A waveguide of width 4 with two bulges

x | 0 | 2 | 8 | 9 | 10 | 12 | 16
ceiling | 4 | 7 | 4 | 2 | 5 | 2 | 3
floor | 0 | 1 | 1 | −1 | 0 | −1 | −1

Two hard walls run straight between these heights, and level beyond them. Bound the eigenvalues λₙ of −∇² below the continuum.

Bounds are rounded outwards (lower ones down, upper ones up). Gaps and percentages come from the printed numbers.

The continuum's edge is π²/16 = 0.6168503. A cross-section of width w costs at least V = π²/w², so the lowest level of −f″ + Vf is a lower bound. Trial states f(x) times the local transverse ground state instead see W = V + (π²(a² + ab + b²)/3 + (a − b)²/4)/w², where a and b are the floor's and ceiling's slopes. So every level of −f″ + Wf is an upper bound (Born–Huang).

x | w | a, b | Ww²
0 to 2 | 4 to 6 | 1/2, 3/2 | 25π²/12 + 1/4 = 20.81
2 to 8 | 6 to 3 | 0, −1/2 | 13π²/12 + 1/16 = 10.75
8 to 9 | 3 | −2, −2 | 5π² = 49.35
9 to 10 | 3 to 5 | 1, 3 | 16π²/3 + 1 = 53.64
10 to 12 | 5 to 3 | −1/2, −3/2 | 25π²/12 + 1/4 = 20.81
12 to 16 | 3 to 4 | 0, 1/4 | 49π²/48 + 1/64 = 10.09

At the energy edge − κ², the solution that decays on the left starts with f′/f = κ. By Sturm, a level lies lower exactly if f has a node or ends with f′/f < −κ. In unit steps, integrate with each step's least V at κ = 0.43, and with its largest W at κ = 0. The integration carries unrounded values.

to x | w there | least V | f′/f | largest W | f′/f
1 | 5 | 0.395 | 0.273 | 1.301 | 0.561
2 | 6 | 0.274 | 0.083 | 0.832 | 0.500
3 | 11/2 | 0.274 | −0.077 | 0.356 | 0.138
4 | 5 | 0.326 | −0.203 | 0.430 | −0.053
5 | 9/2 | 0.395 | −0.303 | 0.531 | −0.150
6 | 4 | 0.487 | −0.353 | 0.672 | −0.112
7 | 7/2 | 0.617 | −0.269 | 0.878 | 0.143
8 | 3 | 0.806 | 0.085 | 1.195 | 0.563
9 | 3 | 1.097 | 0.592 | 5.483 | 2.174
10 | 5 | 0.395 | 0.347 | 5.960 | 2.310
11 | 4 | 0.395 | 0.229 | 1.301 | 0.991
12 | 3 | 0.617 | 0.331 | 2.312 | 1.276
13 | 13/4 | 0.934 | 0.594 | 1.121 | 0.815
14 | 7/2 | 0.806 | 0.606 | 0.955 | 0.646
15 | 15/4 | 0.702 | 0.549 | 0.824 | 0.523
16 | 4 | 0.617 | 0.477 | 0.718 | 0.412

The first ends above −0.43 with no node, so no level is below 0.4319. The second fails to show binding. These and finer steps give these levels, where with V only the first is a bound:

step | levels with V | with W
1 | 0.4382 | unbound
1/4 | 0.4672 | 0.61086
1/32 | 0.4769 | 0.5985

Cutting off a lead 1.5 widths down with a Robin wall of coefficient κ leaves a tail that costs at least its threshold minus κ². So λₙ is at least the smaller of that and the cut region's n-th level, which finite elements bound by Lehmann–Goerisch. The same functions, with tails that decay at the rate κ, give upper bounds. Binding is the edge minus the upper bound.

n | κ | lower | upper | binding/edge | gap/binding
1 | 0.2468 | 0.555915 | 0.555920 | 9.88% | 0.0082%

Neumann cuts at x = 0 and 16 leave level 2 at or above 0.8442, so exactly one level lies below the edge. Of the binding energy of λ₁, in steps of 1/32, V gives 230%, and W gives 30%.